The magnetization curve of a spin-½ Heisenberg strip with three sites, four squares and eight hexagons per cell

Each cell n ∈ ℤ has spins aₙ, bₙ and cₙ of length ½ (ħ = 1), and

H = H₀ − h Sᶻ_total, with H₀ = Σₙ [aₙ·bₙ + aₙ·cₙ + aₙ·aₙ₊₁ + bₙ·bₙ₊₁ + bₙ·cₙ₊₁ + cₙ·aₙ₊₂].

Bound M, the ground state's Sᶻ per cell, for h ≥ 0.

Bounds on energies, M and h are rounded outwards (lower ones down, upper ones up). Widths come from the printed bounds.

Let e(h) be the ground-state energy per cell. At h = 2.8, the translates of

K = a₂·b₂ + a₂·c₂ + a₂·a₃ + b₁·b₂ + b₁·c₂ + c₁·a₃ − 1.6 aᶻ₂ − 1.2 aᶻ₃ − 1.5 bᶻ₁ − 1.3 bᶻ₂ − 1.1 cᶻ₁ − 1.7 cᶻ₂

add up to H. The lowest sectors of K begin at −2.864 for total Sᶻ = 0 (20 states), −3.5061 for 1 (15), −3.487 for 2 (6) and −2.7 for 3 (1). So e(2.8) ≥ −3.507.

Below, L ≤ e comes in the same way from clusters of up to ten spins, with the best added operator that cancels between translates. These are separate certificates, which are not printed, and L(2.8) = −3.279 improves on the bound from K. A matrix-product state with ⟨H₀⟩ ≤ ε and magnetization m (both rounded safely) gives e ≤ U = ε − hm, rounded up. Reversing all spins shows that M ≥ 0 for h > 0. A ground state at h is a trial state at h′, so (h′ − h)M ≤ U(h) − L(h′), and the best h′ on each side gives the last column. A cluster certificate proves M = 1.5 for h > 4.260.

h | ε | m | U | L | proved M
0 | −2.0182 | 0 | −2.0182 | −2.133 | within ±0.21
0.4 | −1.9979 | 0.0909 | −2.0342 | −2.138 | 0 to 0.33
0.8 | −1.9193 | 0.2213 | −2.0963 | −2.184 | 0 to 0.46
1.2 | −1.784 | 0.3566 | −2.2119 | −2.297 | 0.09 to 0.60
1.6 | −1.5961 | 0.4909 | −2.3815 | −2.463 | 0.24 to 0.72
2 | −1.3561 | 0.6242 | −2.6045 | −2.685 | 0.38 to 0.85
2.4 | −1.0614 | 0.7581 | −2.8808 | −2.956 | 0.52 to 0.97
2.8 | −0.7117 | 0.8926 | −3.2109 | −3.279 | 0.65 to 1.10
3.2 | −0.3014 | 1.0293 | −3.5951 | −3.654 | 0.79 to 1.22
3.6 | 0.1722 | 1.1686 | −4.0347 | −4.083 | 0.95 to 1.34
4 | 0.7295 | 1.3151 | −4.5309 | −4.572 | 1.11 to 1.43
4.4 | 1.5 | 1.5 | −5.1 | −5.1 | 1.5

The trial magnetization rises at every step of this grid until it saturates.

At h = 2, the rows 1.2 and 2.8 give (−2.297 + 2.6045)/0.8 ≤ M ≤ (−2.6045 + 3.279)/0.8. That interval depends on the cluster (a run of sites in the order a₁, b₁, c₁, a₂, …) as follows. The row b₁…a₃ beats the −3.507 of K on the same cluster, because K has only simple weights and no other added operator.

best of up to three clusters of each length, by the sum of both L | L(1.2) | L(2.8) | M(2) | width, as a part of saturation | time
b₁…a₃ | −2.678 | −3.45 | 0 to 1.06 | 71% | 0.1 s
a₁…a₃ | −2.521 | −3.355 | 0.10 to 0.94 | 56% | 0.2 s
c₁…a₄ | −2.405 | −3.339 | 0.24 to 0.92 | 45% | 0.4 s
b₁…a₄ | −2.325 | −3.329 | 0.34 to 0.91 | 38% | 2 s
first table (up to 10 spins) | −2.297 | −3.279 | 0.38 to 0.85 | 31% | 11 s

The rounded table can't prove an exactly flat plateau, but it limits how wide one can be. A state of magnetization M has ⟨H₀⟩ ≥ L + hM for every row of the first table. To be a ground state it must lie at or below every trial energy, which is possible only between the fields listed here for chosen values of M.

M | ⟨H₀⟩ ≥ | lowest h | highest h
0 | −2.133 | 0 | (−1.9193 + 2.133)/0.2213 ≤ 0.97
1/2 | −1.663 | (−1.663 + 1.9193)/(0.5 − 0.2213) ≥ 0.91 | (−1.0614 + 1.663)/(0.7581 − 0.5) ≤ 2.34
1 | −0.454 | (−0.454 + 1.0614)/(1 − 0.7581) ≥ 2.51 | (0.1722 + 0.454)/(1.1686 − 1) ≤ 3.72